An electron around a charged core in a ring with a Neumann wall: local-energy bounds

In effective atomic units, H = −½∇² − 1/r acts in the 2D continuum region 0.5 < r < 2, with ∂ψ/∂r = 0 at r = 0.5 and ψ = 0 at r = 2. States go as e^(imφ). Bound E, the lowest level with m = 0, from both sides. Levels are counted within that sector.

Bounds, including intermediate ones, are rounded outwards (lower ones down, upper ones up). Gaps and shortfalls come from the printed numbers.

Since −1/r ≥ −2, and the lowest level without it is at least 0.8897, E ≥ −1.111.

Put r = 0.5 + 1.5x and write the radial function as f(x). On 0 < x < 1,
  Hf = [−(2 + 6x)f″ − 6f′ − 18f]/(9 + 27x).
The boundary conditions are f′(0) = 0 and f(1) = 0. If f > 0 inside, E lies between the extremes of the local energy e = Hf/f (Barta). For e to stay finite, f needs f″(1) = −(3/4)f′(1).

For f = a₀ + a₁x + a₂x² + a₃x³ that means a₁ = 0, a₀ + a₁ + a₂ + a₃ = 0 and 3a₁ + 14a₂ + 33a₃ = 0, so f = 19 − 33x² + 14x³ = (1 − x)(19 + 19x − 14x²). Then e = (−70 + 138x + 84x²)/(57 + 228x + 129x² − 126x³), which is least at x = 0 and greatest at x = 1, so −70/57 ≤ E ≤ 19/36.

Degree 4 allows:
  f = (1 − x)(8 + 8x − 13x² + 5x³) = 8 − 21x² + 18x³ − 5x⁴,
  f′ = −42x + 54x² − 20x³,
  f″ = −42 + 108x − 60x²,
  (9 + 27x)·Hf = −60 + 288x − 474x² + 156x³ + 90x⁴,
  e = (−20 + 76x − 82x² − 30x³)/(24 + 96x + 33x² − 102x³ + 45x⁴).
Expand both polynomials in x^j(1 − x)^(4 − j):
j | numerator | denominator | ratio
0 | −20 | 24 | −0.833
1 | −4 | 192 | −0.021
2 | 26 | 465 | 0.056
3 | −46 | 348 | −0.132
4 | −56 | 96 | −0.583
The denominators are positive, so f has no other zero and e is a weighted mean of the ratios. Rows 0 and 2, rounded outwards, prove −0.834 ≤ E ≤ 0.056.

Degree 9 does better:
  f = (1 − x)(25 + 25x − 73x² + 121x³ − 171x⁴ + 184x⁵ − 132x⁶ + 55x⁷ − 10x⁸) = 25 − 98x² + 194x³ − 292x⁴ + 355x⁵ − 316x⁶ + 187x⁷ − 65x⁸ + 10x⁹,
  f′ = −196x + 582x² − 1168x³ + 1775x⁴ − 1896x⁵ + 1309x⁶ − 520x⁷ + 90x⁸,
  f″ = −196 + 1164x − 3504x² + 7100x³ − 9480x⁴ + 7854x⁵ − 3640x⁶ + 720x⁷,
  (9 + 27x)·Hf = −58 + 24x − 1704x² + 10340x³ − 29034x⁴ + 46158x⁵ − 42010x⁶ + 20154x⁷ − 3690x⁸ − 180x⁹,
  e = (−58 − 34x − 1738x² + 8602x³ − 20432x⁴ + 25726x⁵ − 16284x⁶ + 3870x⁷ + 180x⁸)/(225 + 900x + 18x² − 882x³ + 1728x⁴ − 2961x⁵ + 3780x⁶ − 3069x⁷ + 1395x⁸ − 270x⁹).
Expand both polynomials in x^j(1 − x)^(9 − j):
j | numerator | denominator | ratio
0 | −58 | 225 | −0.2578
1 | −556 | 2925 | −0.1901
2 | −4098 | 15318 | −0.2675
3 | −9388 | 43344 | −0.2166
4 | −14530 | 75564 | −0.1923
5 | −17922 | 84429 | −0.2123
6 | −13266 | 61506 | −0.2157
7 | −5454 | 28233 | −0.1932
8 | −1536 | 7452 | −0.2061
9 | −168 | 864 | −0.1944
Rows 2 and 1, rounded outwards, prove −0.2676 ≤ E ≤ −0.1900.

The next level in the sector is Δ ≈ 4.64 higher. Polynomials fitted to flatten e about a numerical solution's energy, checked exactly, give:
degree | lower | upper | gap/Δ | seconds
5 | −0.44 | −0.12 | 0.069 | 0.008
7 | −0.245 | −0.199 | 0.0099 | 0.01
9 | −0.2239 | −0.2176 | 0.0014 | 0.01
11 | −0.22103 | −0.22022 | 1.7e-4 | 0.02
14 | −0.220635 | −0.220597 | 8.2e-6 | 0.02
17 | −0.2206164 | −0.2206147 | 3.7e-7 | 0.03

At E ≈ −0.2206 the eigenfunction's series begins 1 − 4.00x² + 8.50x³ − 16.5x⁴ + 35.5x⁵, and f/25 begins 1 − 3.92x² + 7.76x³ − 11.7x⁴ + 14.2x⁵. The printed f of degree 9 has ⟨r⟩ ≈ 0.9745, against 0.9732 for the eigenfunction (both uncertified). Its bounds are 0.017 Δ apart, while its mean energy is only 4.7e-6 Δ above E (from unrounded values). The comparison bound falls short of the best upper bound by 0.19 Δ (potential's minimum).

Local-energy bounds on the same level with ∂ψ/∂r = −σψ at r = 2:
σ | lower | upper
0 | −0.8409 | −0.8408
0.5 | −0.6857 | −0.6856
5 | −0.3501 | −0.3500
∞ (ψ = 0) | −0.2207 | −0.2206